Sum-rule bounds on the frontier π polarizability of coumarin

Coumarin, C₉H₆O₂, has the SMILES O=c1ccc2ccccc2o1, whose order numbers its heavy atoms. It is held planar, with these (y, z) in Å: O1 (0.94, 3.69), C2 (0.42, 2.60), C3 (−1.01, 2.34), C4 (−1.50, 1.08), C5 (−0.61, −0.06), C6 (−1.04, −1.40), C7 (−0.12, −2.44), C8 (1.25, −2.15), C9 (1.71, −0.83), C10 (0.77, 0.20), O11 (1.25, 1.48). Hydrogens lie on the outer bisectors, with C–H = 1.09 Å. Ĥ is the Coulomb Hamiltonian of 8 of its 12 valence π electrons (68 electrons in all are frozen) in 8 orbitals: π₃² π₄² π₅² π₆² of Hartree–Fock (RHF) in 6-31G, and the lowest 4 of the 5 virtual π combinations closest to the STO-3G space. Its rounded integrals define a finite-basis problem, not the continuum one. Energies are in Eh, with totals counted from E(RHF) = −493.835 Eh. The Fock levels are π₃ −0.501 (30% on O11), π₄ −0.438 (24% on C4), π₅ −0.351 (32% on C9), π₆ −0.328 (19% each on C3 and C5), π₇ 0.121 (25% on C4), π₈ 0.201 (29% on C10), π₉ 0.228 (19% on C9) and π₁₀ 0.340. Percentages are uncertified weights of orbitals on atoms and, below, of vectors in excitations i → a of the RHF determinant (only the largest are listed).

ψ is the lowest of 1764 ¹A′ states (in Cs). An excited state n, at ω above it, has strength s = |⟨n|Z|ψ⟩|², where Z sums the electrons' coordinates. Bound α_zz = 2Σs/ω, and likewise α_yy, in atomic units, from the sums m_k = Σsωᵏ, which are expectation values in ψ, and a sharp floor under ω. Bounds are rounded outwards. Widths are taken from the printed bounds; other table entries, intermediate steps and diagnostics use unrounded values.

Z takes ψ into 1763 excited ¹A′ states, as 38% π₆ → π₇, 17% π₅ → π₈ and 12% π₆ → π₈. The lowest (52% π₆ → π₇) has ω ≥ Δ = 0.268. Both ψ and Δ come from an untimed diagonalization, and are then verified. The sums are m₀ = 10.9950, m₁ = 4.27605, m₂ = 1.82477 and m₃ = 0.905031. Putting every ω at Δ gives Unsöld's α_zz ≤ 2m₀/Δ = 21.990/0.268 ≈ 82.1. The mean is a₁ = m₁/m₀ = 0.38891, so by convexity α_zz ≥ 21.990/0.38891 ≈ 56.5. With the variance b₁² = m₂/m₀ − a₁² ≈ 0.01471, the worst case is a 2×2 matrix with elements a₁, b₁ and a* that has one level at Δ. That needs a* = 0.268 + 0.01471/(0.38891 − 0.268) ≈ 0.3897, so α_zz ≤ 21.990/(0.38891 − 0.01471/0.3897) ≈ 62.7. From m₃ the true element is a₂ ≈ 0.8187, and 21.990/(0.38891 − 0.01471/0.8187) ≈ 59.2 is a lower bound again. In general the sums through m_2k fix k Lanczos steps, and α_zz = 2m₀/(a₁ − b₁²/(a₂ − b₂²/…)). As the derivatives of 1/ω alternate in sign, this is too low when cut off after a_k (Gauss), and too high when closed by the a* that puts a pole at Δ (Radau):
k | a_k | b_k | a* | α_zz ≥ | ≤ | width/middle
1 | 0.3889 | 0.1213 | 0.3897 | 56.5 | 62.7 | 10%
2 | 0.8187 | 0.3811 | 0.6065 | 59.2 | 60.5 | 2.2%
3 | 1.006 | 0.4814 | 0.8482 | 59.90 | 60.22 | 0.53%
4 | 1.319 | 0.5335 | 0.8724 | 60.073 | 60.151 | 0.13%
5 | 1.537 | 0.6563 | 0.9156 | 60.110 | 60.132 | 0.037%
6 | 1.574 | 0.7232 | 1.062 | 60.1201 | 60.1270 | 0.011%

The 6 steps take 17 ms. At k = 2, Gauss puts the rounded strengths 10.29 at 0.357 and 0.71 at 0.851, and Radau 3.38 at 0.268, 7.42 at 0.425 and 0.19 at 1.121. The uncertified spectrum's main lines are 1.07 at 0.269 (52% π₆ → π₇), 2.31 at 0.297 (40% π₅ → π₇) and 2.64 at 0.373 (47% π₆ → π₈). Radau's pole at Δ gives 42% of its bound, but the real level only 13% of α_zz. The upper side has 30% of the unrounded slack. The oscillator strengths sum to 2m₁ = 8.55, against 8 active electrons, and Kirkwood's continuum formula 4m₀²/8 = 60.45 is no lower bound here: it exceeds the upper one.

Y takes ψ into 1763 excited ¹A′ states, as 20% π₆ → π₈, 13% π₄ → π₇ and 11% π₅ → π₈. The lowest (52% π₆ → π₇) has ω ≥ Δ = 0.268. Here m₀ = 6.237, so α_yy ≤ 12.47/0.268 ≈ 46.6, and then:
k | a_k | b_k | a* | α_yy ≥ | ≤ | width/middle
1 | 0.4423 | 0.09039 | 0.3149 | 28.1 | 30.0 | 6.5%
2 | 0.7920 | 0.3247 | 0.4890 | 28.87 | 29.14 | 0.93%
3 | 0.9247 | 0.4373 | 0.7068 | 28.989 | 29.051 | 0.21%

By each table's last row, the difference α_zz − α_yy lies in [31.0691, 31.1380], and its sign is settled at k = 1. At a frequency ν < 0.268, 2/ω becomes 1/(ω − ν) + 1/(ω + ν). At k = 6, the ν² coefficient of α_zz lies in [510.9, 512.6], and α_zz(ν) in:
ν | k = 1 | k = 2 | k = 6
0.08 | [59.0, 67.2] | [62.3, 64.3] | [63.606, 63.629]
0.16 | [68.0, 87.8] | [73.8, 80.3] | [77.63, 77.87]
0.24 | [91.3, 235.4] | [106, 180] | [134, 148]